3-state Potts model on the square bilayer, with J₁, J₁′, J₂ and J₃

The infinite square bilayer consists of the integer points (x, y, z) with z = 0 or 1, with metric R² = x² + y² + z². Each site has one of 3 colours s, and H = Σ J δ(sᵢ, sⱼ), counting each pair once, with couplings labelled by symmetry class.

class | R² | example | pairs per site
1 | 1 | (0,0,0) to (1,0,0), Δz = 0 | 2
1′ | 1 | (0,0,0) to (0,0,1), Δz = ±1 | 1/2
2 | 2 | (0,0,0) to (1,0,1), Δz = ±1 | 2
3 | 3 | (0,0,0) to (1,1,1) | 2

Bound the ground-state energy per site, E₀, for (J₁, J₁′, J₂, J₃) = (8, −1, 1, 4), (5, −3, 1, 2) and (5, 2, 2, 1).

With spatial averages P = ⟨δ(sᵢ, sⱼ)⟩, the energy per site is E = 2J₁P₁ + (1/2)J₁′P₁′ + 2J₂P₂ + 2J₃P₃. An inequality that holds in every state of a small cluster can be averaged over all the cluster's symmetry images. That makes it a linear constraint on these moments in any configuration, periodic or not. Below, a, b, c, … are the values on a cluster's sites, in order, and brackets give the classes of their pairs. Each step adds a constraint that the last optimum violates, and minimizes E again. The steps were picked from a wider search, with the final certificate known.

For (8, −1, 1, 4), E = 16P₁ − (1/2)P₁′ + 2P₂ + 8P₃. Term by term, E ≥ −1/2 at the moments (P₁, P₁′, P₂, P₃) = (0, 1, 0, 0).
On the rectangle a (0,0,0), b (0,1,0), c (1,0,1), d (1,1,1) [ab, cd in class 1; ac, bd in 2; ad, bc in 3], unit weights give ⟨Σ N²⟩ = 4 + 4P₁ + 4P₂ + 4P₃ ≥ 4+1+1, or L₁ = −1 + 2P₁ + 2P₂ + 2P₃ ≥ 0. Here N is the total weight of the sites of one colour, and 3 integers with a given sum have the least Σ N² when as equal as possible. It was −1 at the last optimum; now linear programming gives E ≥ 1/2 at (0, 1, 1/2, 0).
On the right triangle a (0,0,0), b (1,0,0), c (0,0,1) [ab in 1; ac in 1′; bc in 2], weights 1, 1, −1 give ⟨Σ N²⟩ = 3 + 2P₁ − 2P₁′ − 2P₂ ≥ 1, or L₂ = 1 + P₁ − P₁′ − P₂ ≥ 0. It was −1/2; now E ≥ 3/4 at (0, 1/2, 1/2, 0).
On a (0,0,0), b (1,0,0), c (0,1,0), d (1,1,0), e (0,0,1), with [ab] for δ(a, b), add these lines, whose means follow the arrows:
  2([ab] + [ac]) + [bd] + [cd] → 6P₁
  −3[ae] → −3P₁′
  −([be] + [ce]) → −2P₂
  2[de] → 2P₃
  [bc] − [ad] → 0, in a further class 2′, with R² = 2
Over 3⁵ states the least sum is −2, so L₃ = 2 + 6P₁ − 3P₁′ − 2P₂ + 2P₃ ≥ 0. It was −1/2; now E ≥ 5/6 at (0, 1/3, 1/2, 0).
On a (0,0,0), b (1,0,0), c (0,1,0), d (1,1,0), e (0,0,1), f (1,0,1), add:
  3[ab] + 2([ac] + [bd] + [cd]) + [ef] → 10P₁
  −2([ae] + [bf]) → −4P₁′
  −([af] + [be]) → −2P₂
  2([cf] + [de]) → 4P₃
Over 3⁶ states the least sum is −2, so L₄ = 1 + 5P₁ − 2P₁′ − P₂ + 2P₃ ≥ 0. It was −1/6; now E ≥ 7/8 at (0, 1/4, 1/2, 0).
The certificate is E − 7/8 = (9/8)L₁ + (1/4)L₄ + (25/2)P₁ + (21/4)P₃, in which no term is negative. From above, a search of periodic cells suggests colour 1 at (0,0,0), (0,0,1); colour 2 at (1,0,0), (0,1,0), (1,1,1); otherwise colour 3, with periods (2,0,0), (0,2,0) (8-site cell). Per cell 0 of 16, 1 of 4, 8 of 16 and 0 of 16 pairs are alike, which matches the optimum, so E₀ = 7/8.
Relative to the ordering energy (a uniformly random configuration’s energy minus this one’s), 17/2 − 7/8 = 61/8, the gap went 18%, 4.9%, 1.6%, 0.55%, 0, and dropping one constraint reopens it to 15% (L₁) or 0.55% (L₄). For general couplings the multipliers are (8J₂ − J₁′)/8 on L₁, −J₁′/4 on L₄, (4J₁ + 3J₁′ − 4J₂)/2 on P₁ and (3J₁′ − 8J₂ + 8J₃)/4 on P₃. Varying J₂ alone, the proof holds for −1/8 ≤ J₂ ≤ 29/8. Below −1/8 the structure is beaten by colour 1 where x + y + z ≡ 0 mod 2; otherwise colour 2 (4-site cell), with moments (0, 0, 1, 0). Above 29/8 it is beaten by colour 1 where x − y ≡ 0 mod 3; colour 2 for 1; otherwise colour 3 (6-site cell), with moments (0, 1, 0, 1/2).

For (5, −3, 1, 2), E = 10P₁ − (3/2)P₁′ + 2P₂ + 4P₃. With L₁ to L₄, E ≥ 1/2 at (0, 1, 0, 1/2).
The certificate is E − 1/2 = (3/2)L₁ + (1/2)L₂ + (1/2)L₄ + 4P₁. Take colour 1 where x − y ≡ 0 mod 3; colour 2 for 1; otherwise colour 3 (6-site cell). Per cell 0 of 12, 3 of 3, 0 of 12 and 6 of 12 pairs are alike, which matches the optimum, so E₀ = 1/2.
Relative to the ordering energy, 29/6 − 1/2 = 13/3, dropping one constraint reopens the gap to 29% (L₁). Dropping just L₂ or L₄ costs nothing. As P₁′ = 1 − L₁ − 3L₂ + L₄, and P₁′ ≤ 1 always, any configuration within ε of E₀ has 1 − 6ε ≤ P₁′ ≤ 1.

For (5, 2, 2, 1), E = 10P₁ + P₁′ + 4P₂ + 2P₃. With L₁ to L₄, E ≥ 1 at (0, 0, 0, 1/2).
On the square a (0,0,0), b (1,0,0), c (0,0,1), d (1,0,1) [ab, cd in 1; ac, bd in 1′; ad, bc in 2], unit weights give ⟨Σ N²⟩ = 4 + 4P₁ + 4P₁′ + 4P₂ ≥ 4+1+1, or L₅ = −1 + 2P₁ + 2P₁′ + 2P₂ ≥ 0. It was −1; now E ≥ 3/2 at (0, 1/2, 0, 1/2).
The certificate is E − 3/2 = L₁ + (1/2)L₅ + 7P₁ + P₂. Take colour 1 at (0,0,1); colour 2 at (0,0,0); otherwise colour 3, with periods (1,1,0), (1,−1,0) (4-site cell). Per cell 0 of 8, 1 of 2, 0 of 8 and 4 of 8 pairs are alike, which matches the optimum, so E₀ = 3/2.
Relative to the ordering energy, 17/3 − 3/2 = 25/6, the gap went 12%, 0, and dropping one constraint reopens it to 24% (L₁) or 12% (L₅). The simpler choice of colour 1 where z ≡ 0 mod 2; otherwise colour 2 (2-site cell) has moments (1, 0, 0, 0), so the certificate's nonzero terms are L₁ = 1, L₅ = 1 and P₁ = 1, and it lies 1 + (1/2)·1 + 7·1 = 17/2 above the lower bound.

The searches whose results were kept took 0.1 s, with candidate clusters and inequalities already listed.